The vorticity at which a superconducting ring nucleates in a non-uniform field

The linearized Ginzburg–Landau operator H = (−i∇ − A)² − 6r² acts on the continuum ring 2/3 < r < 1, with ∂ψ/∂r = 0 at r = 2/3 and ∂ψ/∂r = 0 at r = 1. The field is B = 4 − 8r², in the hole too, plus a line of 0.5 flux quanta at the centre, so A_φ = 0.5/r + 2r − 2r³. Which angular factor e^(imφ) has the lowest level E, and what is E?

Bounds are rounded outwards (lower ones down, upper ones up). Gaps come from the printed numbers.

The enclosed flux is Φ = 0.5 + 2r² − 2r⁴ quanta, and sector m has the potential (m − Φ)²/r² − 6r². Since 0.5 ≤ Φ ≤ 1, any m < 0 or m > 1 has a higher potential everywhere than the nearer of those two, and can't be lowest. Put r = 2/3 + (1/3)x and call the radial function f(x). For f > 0 obeying the boundary conditions, a sector's lowest level lies within the range of Hf/f (Barta). When its numerator and denominator are expanded in x^j(1 − x)^(n − j), with n the larger degree, Hf/f is a weighted mean of the ratios of their coefficients. Numerical solutions suggest separating the sectors at −3.6.

m = 1: Hf = [−(104976 + 104976x + 26244x²)f″ − (52488 + 26244x)f′ − (31103 + 62240x + 46280x² + 17408x³ − 640x⁴ − 3712x⁵ − 1504x⁶ − 256x⁷ − 16x⁸)f]/(11664 + 11664x + 2916x²), with f′(1) = 0 and f′(0) = 0.
  f = 28 + 3x² − 2x³, f′ = 6x − 6x²,
  Hf/f = (−1500740 − 1427792x − 129437x² − 139546x³ + 3560x⁴ + 144272x⁵ + 78848x⁶ + 17024x⁷ − 2464x⁸ − 2240x⁹ − 464x¹⁰ − 32x¹¹)/(326592 + 326592x + 116640x² + 11664x³ − 14580x⁴ − 5832x⁵).
The ratios are −1500740/326592 ≈ −4.60, −17935932/3919104 ≈ −4.58, −96948057/21345120 ≈ −4.54, −313177219/69645744 ≈ −4.50, −672351780/151244172 ≈ −4.45, −1007789004/229486284 ≈ −4.39, −1076249862/248195340 ≈ −4.34, −818457858/191275020 ≈ −4.28, −433780272/102902724 ≈ −4.22, −152238528/36791172 ≈ −4.14, −31726809/7864452 ≈ −4.03, −2959011/761076 ≈ −3.89, all below −3.6.

m = 0: Hf = [−(104976 + 104976x + 26244x²)f″ − (52488 + 26244x)f′ − (5183 + 57056x + 65720x² + 27776x³ + 656x⁴ − 3712x⁵ − 1504x⁶ − 256x⁷ − 16x⁸)f]/(11664 + 11664x + 2916x²).
  f = 18 + 3x² − 2x³, f′ = 6x − 6x²,
  Hf/f = (−723150 − 712080x + 61203x² − 188378x³ − 94856x⁴ + 114928x⁵ + 80656x⁶ + 17056x⁷ − 2624x⁸ − 2240x⁹ − 464x¹⁰ − 32x¹¹)/(209952 + 209952x + 87480x² + 11664x³ − 14580x⁴ − 5832x⁵).
The ratios are −723150/209952 ≈ −3.44, −8666730/2519424 ≈ −3.44, −46832847/13734360 ≈ −3.41, −151000901/44888904 ≈ −3.36, −323487672/97706412 ≈ −3.31, −484314696/148654764 ≈ −3.26, −517598802/161240220 ≈ −3.21, −394826886/124615260 ≈ −3.17, −210326706/67210884 ≈ −3.13, −74257398/24077412 ≈ −3.08, −15547383/5152572 ≈ −3.02, −1449981/498636 ≈ −2.91, all above −3.6.

So the ground state has m = 1. Polynomials fitted to flatten Hf/f about the numerical energies, checked exactly, for it and for m = 0, which lies about 1.09 higher:
degree | E ≥ | E ≤ | m = 0 level ≥ | ≤ | E's gap/splitting | seconds
3 | −4.32 | −4.21 | −3.211 | −3.156 | 0.10 | 0.01
4 | −4.308 | −4.275 | −3.212 | −3.184 | 0.030 | 0.02
6 | −4.292944 | −4.292848 | −3.19900 | −3.19888 | 8.8e-5 | 0.02
8 | −4.292906 | −4.292891 | −3.198957 | −3.198930 | 1.4e-5 | 0.03
11 | −4.292898409 | −4.292898390 | −3.198943683 | −3.198943653 | 1.7e-8 | 0.05

The candidate sectors' lowest levels are about −3.199 (m = 0) and −4.293 (m = 1). The commutator bound H ≥ −B − 6r² would claim −28/9, which is false here: it omits a boundary term.

The lowest sector as B is scaled, with the flux line fixed:
factor | m | lower | upper
0.3 | 1 | −4.1237 | −4.1236
0.55 | 1 | −4.2108 | −4.2107
0.85 | 1 | −4.2762 | −4.2761
1 | 1 | −4.2929 | −4.2928
1.1 | 1 | −4.2982 | −4.2981
So E is lower at factor 0.55 than at 0.3, although the field is stronger.